A trapped electron with 32 nuclei, in a field

An electron spin 1/2 has H = 900 Sᶻ + Σ A S·I (model values, MHz) with 8 × ³⁹K (I = 3/2, A = 10) and 24 × ¹⁹F (I = 1/2, A = 8). Bound the lowest energy E at M = Sᶻ + Σ Iᶻ = −29/2, −1/2 and 25/2.

Bounds are rounded outwards (lower ones down, upper ones up), and the pieces' minima and the coefficients in Hψ/ψ are rounded down. Gains and percentages come from the printed bounds.

A star of bonds has no sign problem, so by Perron–Frobenius each group's total spin K is maximal in the lowest state, K = (12, 12). Give each a piece A S·K + βSᶻ − μm, with m = Sᶻ + Kᶻ. These sum to H − μM if Σβ = 900 + μ, and then E ≥ μM + the sum of their minima. Their lower Breit–Rabi levels are −A/4 − μm − ½√(A²(K+½)² + 2Aβm + β²), or AK/2 ± β/2 − μm in the stretched states m = ±(K+½). With μ = 0, β = (496, 404) gives E ≥ −308.981 − 250.773 = −559.754 at every M.

Barta's bound is E ≥ min Hψ/ψ for any ψ > 0, with the off-diagonal elements made negative. View a group as 2K qubits with n up, and take ψ = Π zⁿ. To the diagonal energy, flip-flops add −Σ|A|z(2K − n)/2 with the electron up, and −Σ|A|n/(2z) with it down.

M = −29/2. The basis state Sᶻ = −1/2, Kᶻ = (−2, −12) gives E ≤ −(900 − 10×2 − 8×12)/2 = −392. With μ = −5.25 the minima are:
  A = 10, β = 567, at m = −9/2: −2.5 − 23.625 − ½√(125² − 51030 + 567²) ≥ −293.560
  A = 8, β = 327.75, at m = −21/2: −2 − 55.125 − ½√(100² − 55062 + 327.75²) ≥ −181.983
So E ≥ −293.560 − 181.983 + 76.125 = −399.418. With z = (5.4, 2.1), Hψ/ψ is at least:
  electron up, Σn = 9: −507.6 + 32n₁ + 12.4n₂, least at (0, 9): −396
  electron down, Σn = 10: −342 − 5.926n₁ − 5.905n₂, least at (10, 0): −401.26
So E ≥ −401.26 by Barta. Diagonalizing 21 states certifies [−399.1396, −399.1395], with ⟨Kᶻ⟩ ≈ (−3.78, −10.23).

M = −1/2. The basis state Sᶻ = −1/2, Kᶻ = (12, −12) gives E ≤ −(900 + 10×12 − 8×12)/2 = −462. With μ = −4.4 the minima are:
  A = 10, β = 460, at m = 11/2: −2.5 + 24.2 − ½√(125² + 50600 + 460²) ≥ −241.846
  A = 8, β = 435.6, at m = −13/2: −2 − 28.6 − ½√(100² − 45302.4 + 435.6²) ≥ −227.098
So E ≥ −241.846 − 227.098 + 2.2 = −466.744. With z = (7.5, 2.4), Hψ/ψ is at least:
  electron up, Σn = 23: −788.4 + 42.5n₁ + 13.6n₂, least at (0, 23): −475.6
  electron down, Σn = 24: −342 − 5.667n₁ − 5.667n₂, least at (24, 0): −478.008
So E ≥ −478.008 by Barta. Diagonalizing 49 states certifies [−466.2023, −466.2022], with ⟨Kᶻ⟩ ≈ (5.79, −5.80).

M = 25/2. The basis state Sᶻ = −1/2, Kᶻ = (12, 1) gives E ≤ −(900 + 10×12 + 8×1)/2 = −514. With μ = −3.8 the minima are:
  A = 10, β = 337.2, at m = 21/2: −2.5 + 39.9 − ½√(125² + 70812 + 337.2²) ≥ −186.286
  A = 8, β = 559, at m = 5/2: −2 + 9.5 − ½√(100² + 22360 + 559²) ≥ −286.116
So E ≥ −186.286 − 286.116 − 47.5 = −519.902. With z = (17, 21.5), Hψ/ψ is at least:
  electron up, Σn = 36: −3762 + 90n₁ + 90n₂, least at (24, 12): −522
  electron down, Σn = 37: −342 − 5.295n₁ − 4.187n₂, least at (24, 13): −523.511
So E ≥ −523.511 by Barta. Diagonalizing 25 states certifies [−518.9749, −518.9748], with ⟨Kᶻ⟩ ≈ (10.01, 2.98).

Each bound's distance from the upper end of E's enclosure, relative to that end's gain below the basis state. The last two bounds optimize a log ψ that is quadratic in the n's:
M | gain | pieces | Barta | quadratic, lower | quadratic, upper
−29/2 | 7.1395 | 3.9% | 30% | −399.1472 (0.11%) | −399.1395 (<0.01%)
−1/2 | 4.2022 | 13% | 281% | −466.40 (4.7%) | −466.2010 (0.029%)
25/2 | 4.9748 | 19% | 91% | −519.76 (16%) | −518.9723 (0.050%)